30 strictly correlated electrons in a dome-shaped cloud with a power-law core

In continuous three-dimensional space, 30 electrons have a density ρ that is the sum of a part ∝ (1 + r²/4)⁻⁵, holding 2, and a part ∝ √(1 − r²/100) for r < 10, holding 28. Pairs at distance d repel with w = 1/d. V is the least mean repulsion of any plan, a joint distribution of the 30 positions with density ρ.

Bounds on V are rounded outwards (lower ones down, upper ones up), and percentages come from the printed numbers unless stated otherwise. Each ⟨1/r⟩_k is rounded up.

A simple plan puts electron k in the k-th concentric shell of unit charge, in a random direction. By Newton's theorem it sees the inner ones as central charges, so V ≤ Σ(k − 1)⟨1/r⟩_k ≤ 1·0.667 + 2·0.420 + 3·0.312 + 4·0.263 + 5·0.235 + 6·0.215 + 7·0.200 + 8·0.189 + 9·0.179 + 10·0.171 + 11·0.164 + 12·0.158 + 13·0.153 + 14·0.148 + 15·0.144 + 16·0.140 + 17·0.136 + 18·0.133 + 19·0.130 + 20·0.127 + 21·0.124 + 22·0.121 + 23·0.119 + 24·0.116 + 25·0.114 + 26·0.111 + 27·0.109 + 28·0.106 + 29·0.103 ≤ 59.5.

Upper bounds. The mean number N(r) within r is 1, 2, … at r = 1.16, 1.95, 2.86, 3.54, 4.06, 4.48, 4.84, 5.17, 5.46, 5.73, 5.98, 6.22, 6.45, 6.66, 6.87, 7.07, 7.27, 7.46, 7.65, 7.83, 8.01, 8.20, 8.38, 8.56, 8.75, 8.94, 9.14, 9.36, 9.61. Cut ρ into 3000 thin shells of equal weight, deal them into 100 equally likely configurations, optimize each one's angles and rotate it at random. Placing electrons at N(r) = t, 1 + t, 2 + t, … for 0 < t < 1 gives V ≤ 53.704, the zigzag t, 2 − t, 2 + t, 4 − t, 4 + t, … gives 53.666, and annealing the deal gives 53.649 (28 s).

Lower bounds. Suppose w ≥ g = u(r) + u(r′) + Σ_{l≤L} K_l(r, r′) P_l(cos θ) at all radii and mutual angles θ, where each kernel K_l is positive semidefinite. Summed over all pairs and self-pairs, its term is a sum of squared multipole moments, which average at least those of ρ (zero for l > 0). So V ≥ 29∫ρu + ½∬ρρK₀ − ½Σ∫ρK_l(r, r). A semidefinite program finds g in 22 radial splines, and interval arithmetic checks it everywhere, lowering it slightly where needed. Gaps to the best plan are relative to its repulsion:
L | unknowns | V ≥ | gap | time | g at r = r′ = 6.9
0 | 253 | 37.128 | 31% | 5 s | 0.0724
1 | 506 | 48.635 | 9.3% | 7 s | 0.1025 + 0.0489 cos θ
2 | 759 | 51.348 | 4.3% | 12 s | 0.1121 + 0.0631 cos θ + 0.0234 P₂
3 | 1012 | 52.795 | 1.6% | 17 s | 0.1191 + 0.0757 cos θ + 0.0393 P₂ + 0.0161 P₃
4 | 1265 | 53.300 | 0.65% | 23 s | 0.1229 + 0.0846 cos θ + 0.0512 P₂ + 0.0269 P₃ + 0.0098 P₄
6 | 1771 | 53.599 | 0.093% | 35 s | 0.1270 + 0.0930 cos θ + 0.0632 P₂ + 0.0391 P₃ + 0.0211 P₄ + 0.0092 P₅ + 0.0026 P₆
8 | 2277 | 53.607 | 0.078% | 57 s | 0.1276 + 0.0945 cos θ + 0.0653 P₂ + 0.0414 P₃ + 0.0234 P₄ + 0.0112 P₅ + 0.0041 P₆ + 0.0008 P₇
Terms of g under 0.00005 in size are left out.

So 53.607 ≤ V ≤ 53.649. What follows is uncertified. In the best plan, multipole fluctuations account for 3% of the unrounded gap (l = 2), 4% (l = 3), 4% (l = 4), 4% (l = 5), 2% (l = 6) and 5% (l = 7). The rest is any other l, w − g on the plan's pairs, and discretization.

The bound's derivative approximates the Kantorovich potential v = δV/δρ; a trap −v would balance the repulsion. The last three columns are averages over the best plan, for an electron at r and for the count within r:
r | N(r) | ρ | v − v(9.9) | r² × outward force | distance to nearest neighbour | count's variance
0.56 | 0.20 | 0.23 | 2.71 | 0.06 | 2.4 | 0.2
0.89 | 0.60 | 0.14 | 2.63 | 0.22 | 2.3 | 0.2
3.4 | 3.77 | 0.011 | 1.84 | 3.38 | 3.4 | 0.2
4.8 | 6.87 | 0.010 | 1.44 | 6.70 | 4.3 | 1.2
5.8 | 10.27 | 0.0092 | 1.14 | 9.96 | 4.7 | 1.4
6.5 | 13.25 | 0.0086 | 0.937 | 12.46 | 5.2 | 1.3
7.2 | 16.66 | 0.0079 | 0.732 | 15.11 | 5.0 | 1.1
7.8 | 19.83 | 0.0071 | 0.559 | 17.23 | 5.2 | 3.2
8.4 | 23.12 | 0.0062 | 0.393 | 19.18 | 5.3 | 3.3
9 | 26.30 | 0.0049 | 0.234 | 20.80 | 5.5 | 1.1
9.7 | 29.33 | 0.0028 | 0.0538 | 22.44 | 5.9 | 0.2
9.9 | 29.87 | 0.0016 | 0 | 22.93 | 5.7 | 0.1

How closely the rounded series for g follow w at r = r′ = 6.9 (rounded and not yet lowered, they can slightly exceed it):
θ | w | L = 2 | L = 4 | L = 8
15° | 0.5552 | 0.1941 | 0.2790 | 0.3349
30° | 0.2800 | 0.1814 | 0.2371 | 0.2599
45° | 0.1894 | 0.1626 | 0.1868 | 0.1892
60° | 0.1449 | 0.1407 | 0.1442 | 0.1443
75° | 0.1190 | 0.1191 | 0.1165 | 0.1188
90° | 0.1025 | 0.1004 | 0.1010 | 0.1024
105° | 0.0913 | 0.0864 | 0.0912 | 0.0912
120° | 0.0837 | 0.0776 | 0.0831 | 0.0837
150° | 0.0750 | 0.0721 | 0.0731 | 0.0750
180° | 0.0725 | 0.0724 | 0.0724 | 0.0725

Each program's dual is a relaxed pair distribution. In any plan 30 + 2⟨Σ_{i<j} P_l(cos θ)⟩ is a mean square, but these distributions need to keep it nonnegative only for l ≤ L:
l | L = 2 | L = 4 | L = 8 | plan
1 | 0.1 | 0.2 | 0.1 | 0.1
2 | 0.5 | 0.9 | 1.5 | 1.4
3 | −410 | 1.8 | 1.7 | 1.8
4 | 300 | 9 | 10 | 12
5 | 23 | −207 | 9 | 4
6 | 297 | 205 | 2.8 | 6